Order of two Bloch levels at T in an orthorhombic lattice with space group Pnna

A particle in the infinite continuum has H = −∇² + V, with

V = 0.3 C₁ + 0.4 C₂ − 0.5 C₃
C₁ = sin x sin z
C₂ = cos y cos z
C₃ = cos x sin y sin z

The coordinates are the phases bᵢ·r of the cell's reciprocal basis, so ∇² = ∂x² + 1.5∂y² + 2∂z², with energies in units of ħ²b₁²/2m. Reciprocal vectors G = (h, j, l) have integer entries, and |G|² = h² + 1.5j² + 2l².

At Bloch vector k = (0, 1/2, 1/2), sector A is odd under (x, y, z) → (−x, y + π, z + π) and (−x, −y, −z). Sector B is even under (−x, −y, −z), and odd under (−x, y + π, z + π). Bound their lowest levels, E_A and E_B, and Δ = E_B − E_A.

Bounds are rounded outwards (lower ones down, upper ones up). Percentages, and bounds on Δ for this V, come from the printed numbers.

Term by term V ≥ −(0.3×1 + 0.4×1 + 0.5×1) = −1.2, and subdividing the cell proves V ≥ v = −0.584.

Sector A has symmetrized waves of kinetic energy 0.875, 1.875, 1.875, …, of which 18 are needed.

function | kinetic energy t | mean square
f₁ = sin(y/2 + z/2) | 0.875 | 1/2
f₂ = cos x sin(y/2 + z/2) | 1.875 | 1/4
f₃ = sin x cos(y/2 − z/2) | 1.875 | 1/4
f₄ = sin(3y/2 − z/2) | 3.875 | 1/2
f₅ = cos 2x sin(y/2 + z/2) | 4.875 | 1/4
f₆ = sin 2x cos(y/2 − z/2) | 4.875 | 1/4
f₇ = sin x cos(3y/2 + z/2) | 4.875 | 1/4
f₈ = cos x sin(3y/2 − z/2) | 4.875 | 1/4
f₉ = sin(y/2 − 3z/2) | 4.875 | 1/2
f₁₀ = sin x cos(y/2 + 3z/2) | 5.875 | 1/4
f₁₁ = cos x sin(y/2 − 3z/2) | 5.875 | 1/4
f₁₂ = sin 2x cos(3y/2 + z/2) | 7.875 | 1/4
f₁₃ = sin(3y/2 + 3z/2) | 7.875 | 1/2
f₁₄ = sin 2x cos(y/2 + 3z/2) | 8.875 | 1/4
f₁₅ = cos 2x sin(y/2 − 3z/2) | 8.875 | 1/4
f₁₆ = cos x sin(3y/2 + 3z/2) | 8.875 | 1/4
f₁₇ = sin x cos(3y/2 − 3z/2) | 8.875 | 1/4
f₁₈ = sin 2x cos(3y/2 − 3z/2) | 11.875 | 1/4

C₁f₁ = (1/2) f₃ − (1/2) f₁₀
C₂f₁ = −(1/4) f₁ + (1/4) f₄ − (1/4) f₉ + (1/4) f₁₃
C₃f₁ = (1/4) f₂ + (1/4) f₈ − (1/4) f₁₁ − (1/4) f₁₆
Vf₁ = −0.1 f₁ − 0.125 f₂ + 0.15 f₃ + 0.1 f₄ − 0.125 f₈ − 0.1 f₉ − 0.15 f₁₀ + 0.125 f₁₁ + 0.1 f₁₃ + 0.125 f₁₆
C₁f₃ = (1/4) f₁ − (1/4) f₅ − (1/4) f₉ + (1/4) f₁₅
C₂f₃ = (1/4) f₃ + (1/4) f₇ + (1/4) f₁₀ + (1/4) f₁₇
C₃f₃ = (1/8) f₆ − (1/8) f₁₂ − (1/8) f₁₄ + (1/8) f₁₈
Vf₃ = 0.075 f₁ + 0.1 f₃ − 0.075 f₅ − 0.0625 f₆ + 0.1 f₇ − 0.075 f₉ + 0.1 f₁₀ + 0.0625 f₁₂ + 0.0625 f₁₄ + 0.075 f₁₅ + 0.1 f₁₇ − 0.0625 f₁₈

So f₁ has energy θ = 0.875 − 0.1 = 0.775, and squared couplings (after normalization) w₂ = 0.125²/2 = 0.0078125, w₃ = 0.15²/2 = 0.01125, w₄ = 0.1² = 0.01, w₈ = 0.125²/2 = 0.0078125, w₉ = 0.1² = 0.01, w₁₀ = 0.15²/2 = 0.01125, w₁₁ = 0.125²/2 = 0.0078125, w₁₃ = 0.1² = 0.01 and w₁₆ = 0.125²/2 = 0.0078125. Orthogonal to f₁ and f₃, H ≥ t + v ≥ 1.875 − 0.584 = 1.291. So E = 0.7361 is a lower bound if the Schur complement of H − E on f₁ and f₃ is nonnegative. Each other function lowers that by at most the product of its couplings over t + v − E, which leaves 1/2 × [[a, b], [b, c]], with
a = 0.0389 − 0.0078125/0.5549 − 0.01/2.5549 − 0.0178125/3.5549 − 0.0190625/4.5549 − 0.01/6.5549 − 0.0078125/7.5549 ≥ 0.00915
c = 0.61945 − (197/12800)/3.5549 − 0.005/4.5549 − (1/512)/6.5549 − (5/512)/7.5549 − (1/512)/10.5549 ≥ 0.61224
|b| = |0.075 − 0.0075/3.5549 + 0.0075/4.5549| ≤ 0.07454
As a > 0 and ac ≥ b², E_A ≥ 0.7361. From above, f₁ + u f₃ has energy (0.775 + 0.15 u + 0.9875 u²)/(1 + 0.5 u²), and u = −0.12 gives E_A ≤ 0.7658.

Sector B starts at t = 0.875, 1.875, 1.875, …, of which 18 are needed.

function | t | mean square
g₁ = cos(y/2 + z/2) | 0.875 | 1/2
g₂ = cos x cos(y/2 + z/2) | 1.875 | 1/4
g₃ = sin x sin(y/2 − z/2) | 1.875 | 1/4
g₄ = cos(3y/2 − z/2) | 3.875 | 1/2
g₅ = cos 2x cos(y/2 + z/2) | 4.875 | 1/4
g₆ = sin 2x sin(y/2 − z/2) | 4.875 | 1/4
g₇ = sin x sin(3y/2 + z/2) | 4.875 | 1/4
g₈ = cos x cos(3y/2 − z/2) | 4.875 | 1/4
g₉ = cos(y/2 − 3z/2) | 4.875 | 1/2
g₁₀ = sin x sin(y/2 + 3z/2) | 5.875 | 1/4
g₁₁ = cos x cos(y/2 − 3z/2) | 5.875 | 1/4
g₁₂ = sin 2x sin(3y/2 + z/2) | 7.875 | 1/4
g₁₃ = cos(3y/2 + 3z/2) | 7.875 | 1/2
g₁₄ = sin 2x sin(y/2 + 3z/2) | 8.875 | 1/4
g₁₅ = cos 2x cos(y/2 − 3z/2) | 8.875 | 1/4
g₁₆ = cos x cos(3y/2 + 3z/2) | 8.875 | 1/4
g₁₇ = sin x sin(3y/2 − 3z/2) | 8.875 | 1/4
g₁₈ = sin 2x sin(3y/2 − 3z/2) | 11.875 | 1/4

C₁g₁ = −(1/2) g₃ + (1/2) g₁₀
C₂g₁ = (1/4) g₁ + (1/4) g₄ + (1/4) g₉ + (1/4) g₁₃
C₃g₁ = −(1/4) g₂ + (1/4) g₈ + (1/4) g₁₁ − (1/4) g₁₆
Vg₁ = 0.1 g₁ + 0.125 g₂ − 0.15 g₃ + 0.1 g₄ − 0.125 g₈ + 0.1 g₉ + 0.15 g₁₀ − 0.125 g₁₁ + 0.1 g₁₃ + 0.125 g₁₆
C₁g₃ = −(1/4) g₁ + (1/4) g₅ + (1/4) g₉ − (1/4) g₁₅
C₂g₃ = −(1/4) g₃ + (1/4) g₇ − (1/4) g₁₀ + (1/4) g₁₇
C₃g₃ = −(1/8) g₆ − (1/8) g₁₂ + (1/8) g₁₄ + (1/8) g₁₈
Vg₃ = −0.075 g₁ − 0.1 g₃ + 0.075 g₅ + 0.0625 g₆ + 0.1 g₇ + 0.075 g₉ − 0.1 g₁₀ + 0.0625 g₁₂ − 0.0625 g₁₄ − 0.075 g₁₅ + 0.1 g₁₇ − 0.0625 g₁₈

Here θ = 0.875 + 0.1 = 0.975, and w₂ = 0.125²/2 = 0.0078125, w₃ = 0.15²/2 = 0.01125, w₄ = 0.1² = 0.01, w₈ = 0.125²/2 = 0.0078125, w₉ = 0.1² = 0.01, w₁₀ = 0.15²/2 = 0.01125, w₁₁ = 0.125²/2 = 0.0078125, w₁₃ = 0.1² = 0.01 and w₁₆ = 0.125²/2 = 0.0078125. Keeping g₁ and g₃, with E = 0.9235 below 1.875 − 0.584:
a = 0.0515 − 0.0078125/0.3675 − 0.01/2.3675 − 0.0178125/3.3675 − 0.0190625/4.3675 − 0.01/6.3675 − 0.0078125/7.3675 ≥ 0.01373
c = 0.42575 − (197/12800)/3.3675 − 0.005/4.3675 − (1/512)/6.3675 − (5/512)/7.3675 − (1/512)/10.3675 ≥ 0.41821
|b| = |−0.075 − 0.0075/3.3675 + 0.0075/4.3675| ≤ 0.07551
As a > 0 and ac ≥ b², E_B ≥ 0.9235. From above, g₁ + u g₃ has energy (0.975 − 0.15 u + 0.8875 u²)/(1 + 0.5 u²), and u = 0.18 gives E_B ≤ 0.9612.

So far 0.1577 ≤ Δ ≤ 0.2251, which already puts A lower. Now let P project on a sector's n functions of least kinetic energy, listed above or not. Ritz's upper bound ignores the rest. Schur's lower bound keeps the couplings to them, but lowers V to −0.584 among them. Aronszajn's lowers W = V + 0.584 ≥ 0 to WP(PWP)⁻¹PW, and also bounds the second level, which Temple's inequality needs.

sector | n | Ritz (upper) | Schur | Aronszajn | Temple | (upper − best lower)/splitting | time
A | 1 | 0.775 | 0.725 | 0.729 | 0.612 | 24% | 4 ms
A | 3 | 0.759 | 0.743 | 0.744 | 0.696 | 7.8% | 5 ms
A | 9 | 0.7521 | 0.7448 | 0.7450 | 0.7122 | 3.7% | 5 ms
A | 21 | 0.745562 | 0.745546 | 0.745546 | 0.745366 | 0.0083% | 6 ms
A | 48 | 0.7455478 | 0.7455467 | 0.7455467 | 0.7455275 | 0.00057% | 10 ms
B | 1 | 0.975 | 0.908 | 0.913 | 0.709 | 32% | 4 ms
B | 3 | 0.954 | 0.935 | 0.936 | 0.870 | 9.4% | 3 ms
B | 9 | 0.9438 | 0.9374 | 0.9375 | 0.9038 | 3.3% | 3 ms
B | 21 | 0.938080 | 0.938052 | 0.938053 | 0.937696 | 0.014% | 6 ms
B | 48 | 0.93805474 | 0.93805403 | 0.93805404 | 0.93803806 | 0.00036% | 9 ms

Hence 0.19250624 ≤ Δ ≤ 0.19250804, and A is lower. Among all the levels at this k (uncertified), E_A is shared by bands 1 and 2 and E_B is shared by bands 3 and 4.

First-order perturbation theory gives Δ = 0.2. Second order gives 0.775 − 0.0190625/1 − 0.01/3 − 0.0178125/4 − 0.0190625/5 − 0.01/7 − 0.0078125/8 ≈ 0.7419 for A, which is provably too low, by about 1.9% of |Δ|. For B it gives 0.975 − 0.0190625/1 − 0.01/3 − 0.0178125/4 − 0.0190625/5 − 0.01/7 − 0.0078125/8 ≈ 0.9419, which is provably too high, by about 2.0% of |Δ|.

By Hellmann–Feynman, ⟨C⟩ is a level's slope in that term's amplitude. The means in the converged states are uncertified, and the last column is proved.

term | mean in f₁ | in state A | in g₁ | in state B | Δ without the term
C₁ | 0 | −0.08 | 0 | −0.11 | [0.197, 0.198]
C₂ | −1/4 | −0.28 | 1/4 | 0.20 | [−0.000001, 0.000001]
C₃ | 0 | 0.04 | 0 | 0.05 | [0.195, 0.196]